Diffusion coefficient of a lattice gas whose particles have two internal states

Each site of an infinite chain is empty (0) or holds one particle, in state X or Y. Strings of adjacent sites change at these rates:
X0 ⇌ 0X: 4 both ways
X ⇌ Y: 2 both ways
XX ⇌ YY: 1 both ways
In equilibrium the sites are independent, and 0, X, Y have probabilities 1/5, 2/5, 2/5. Particles are conserved, so there is no gap: if nothing else is conserved, hydrodynamics predicts that a wave of small wave number k relaxes at the rate Dk². Bound the Green–Kubo coefficient D.

Bounds are rounded outwards (lower ones down, upper ones up). Percentages come from the printed bounds, and the one after “at least” is rounded down.

The density is 4/5, and the particle number's variance per site is χ = 4/25. By the Varadhan–Spohn formula, Dχ is the infimum of ΣPc(d + δG)². The sum is over the forward moves, of probability P, rate c and particle displacement d, and δG is the change in any weighted count G of local patterns. G = 0 gives Dχ ≤ (2/25)(4) = 8/25, so D ≤ 2.

Upper bounds. Let N count a pattern, with * for any site. Scaling one count optimally removes b²/A, where b = ΣPc·d·δG and A = ΣPc·δG². For G = N(XY) − N(YX), the flux Pc splits by (d, δG), apart from (0, 0), as (0, −1): 96/625, (0, 1): 96/625, (1, 0): 72/625, (1, 1): 96/625, (1, 2): 32/625. The distinct gains from a pattern of up to 3 sites that contains no 0, alone or less its mirror image:
G | b | A | D ≤
N(XY) | 16/125 | 368/625 | 1.827
N(XXY) | 32/625 | 0.3784 | 1.957
N(XY) − N(YX) | 32/125 | 416/625 | 1.385
N(XXY) − N(YXX) | 64/625 | 0.3779 | 1.827
Together, N(XY) − N(YX) and N(XXY) − N(YXX) have A = [[10400,2960], [2960,5904]]/15625 and b = (32/125, 64/625). The weights −A⁻¹b = (−118/329, −30/329) remove b·A⁻¹b, and give D ≤ 1.368.

Lower bounds. Take other reversible rates a, of either sign, on the same moves, such that forward minus backward rates in a window equal h(window less its last site) − h(window less its first). Then ΣPa·δG = 0 for every G, and Cauchy–Schwarz gives Dχ ≥ (ΣPad)²/Σ(Pa²/c).
With each rule padded to 2 sites (an odd extra site goes on the right), take a = 1 for X0→0X, 1 for XX→YX, 1 for XY→YY, −1 for XX→YY, and otherwise 0. Then h = [X], where brackets test a pattern. So Dχ ≥ (2/25)²/(17/50), and D ≥ 2/17.
With each rule padded to 3 sites (an odd extra site goes on the right), take a = 2 for X00→0X0, 2 for X0X→0XX, 2 for X0Y→0XY, 1 for 0XX→0YX, 1 for 0XY→0YY, −1 for XX0→XY0, −1 for YX0→YY0, and otherwise 0. Then h = 2[X*] − [XX] − [XY] + [YX] + [YY]. So Dχ ≥ (4/25)²/(18/125), and D ≥ 10/9.

Optimizing over all patterns, or all such rates, within a window:
sites | independent choices of a | D ≥ | D ≤ | seconds
2 | 1 | 0.1176 | 1.385 | <0.01
3 | 3 | 1.111 | 1.3488 | 0.01
4 | 10 | 1.282 | 1.3461 | 0.08
5 | 28 | 1.335 | 1.3460 | 0.7
6 | 87 | 1.3431 | – | 0.7

So 1.3431 ≤ D ≤ 1.3460, a width of 0.22% of the upper bound. The uncorrelated estimate G = 0 is too high by at least 48%. With the same rates at other densities (a on 5 sites, G on 4):
density | bound from G = 0 | D ≥ | D ≤
4/13 | 2.000 | 1.666 | 1.683
4/7 | 2.000 | 1.467 | 1.483
12/13 | 2.000 | 1.276 | 1.284
36/37 | 2.000 | 1.254 | 1.260